An electron outside a charged metal sphere

The sphere has radius a = 3 and charge 2, and the electron has ℓ = 2. At height z, with the centrifugal term included, v = 0.25/z − 0.25/(z + 6) − 4.5/(z + 3)² + 2/(z + 3). In atomic units H = −½ d²/dz² + V on the continuum z > 0, with a hard wall at 0 and V = −v. Enclose E, the lowest level.

Bounds are rounded outwards (lower ones down, upper ones up). Gaps and percentages come from the printed numbers.

Near 0, v ≈ 0.25/z + 0.125, and far out v ≈ 2/(z + 3) − 3/(z + 3)² + 13.5/(z + 3)⁴.

The positive function ψ = z (z + 9)^(3.33) exp(−0.62z) has
  Hψ/ψ = V − 0.1922 + 0.25/z + 2.4346/(z + 9) − 3.87945/(z + 9)².
Interval arithmetic shows that this exceeds −0.198 everywhere, so by Barta's theorem E does too.
Some values, each from the unrounded v:
z | z·v | V | Hψ/ψ
0.1 | 0.264 | −2.64 | −0.107
0.4 | 0.314 | −0.785 | −0.137
1 | 0.433 | −0.433 | −0.171
2 | 0.628 | −0.314 | −0.192
3 | 0.792 | −0.264 | −0.197
4 | 0.926 | −0.231 | −0.197
6 | 1.13 | −0.188 | −0.193
10 | 1.37 | −0.137 | −0.186
20 | 1.63 | −0.0813 | −0.182

Temple's E ≥ ⟨H⟩ − variance/(ρ − ⟨H⟩) needs a floor ρ under all but one level. Counting nodes in a staircase below V gives ρ = −0.109. The trial φ = z (1 + 0.2z)exp(−0.45z) has Hφ = z (0.02875 − 0.02025z)exp(−0.45z) + (V + 0.25/z)φ, so ⟨H⟩ ≈ 0.0568 − 0.2484 = −0.1916, the first term being kinetic, with variance 1.03e-4. Subtracting 1.03e-4/0.0826 gives E ≥ −0.1929.

Lehmann's and Ritz's bounds from z (1 + (α − 0.25)z)exp(−αz), with a geometric sequence of α chosen afresh in each row. The moments (uncertified) are Ritz's, and the variance is that of the mixture with the highest Temple bound. Gaps are relative to the binding at the best upper bound.
functions | first α | ratio | ⟨z⟩ | ⟨v⟩ | variance | lower | upper | gap/binding | seconds, given the α
1 | 0.45 | – | 4.29 | 0.248 | 1.0e-4 | −0.1929 | −0.1915 | 0.0073 | 0.02
2 | 0.54 | 1.5 | 3.99 | 0.255 | 8.0e-7 | −0.1921925 | −0.1921843 | 4.3e-5 | 0.02
3 | 0.54 | 1.2 | 4.00 | 0.255 | 4.4e-7 | −0.1921881 | −0.1921851 | 1.6e-5 | 0.02
5 | 0.5 | 1.2 | 3.99 | 0.255 | 4.7e-9 | −0.192186696 | −0.192186638 | 3.0e-7 | 0.03

So −0.192186696 ≤ E ≤ −0.192186638. Half of the variance comes from z < 3.3 with one function, and from z < 1.7 with 5. Relative to the binding energy, the earlier lower bound falls short of the best upper one by 3.0% (Barta). The state is bound by about 5230 meV, 0.21 nm above the wall on average.

Some low levels:
level | lower | upper
1 | −0.19219 | −0.19218
2 | −0.10696 | −0.10695
3 | −0.06955 | −0.06954
4 | −0.04910 | −0.04909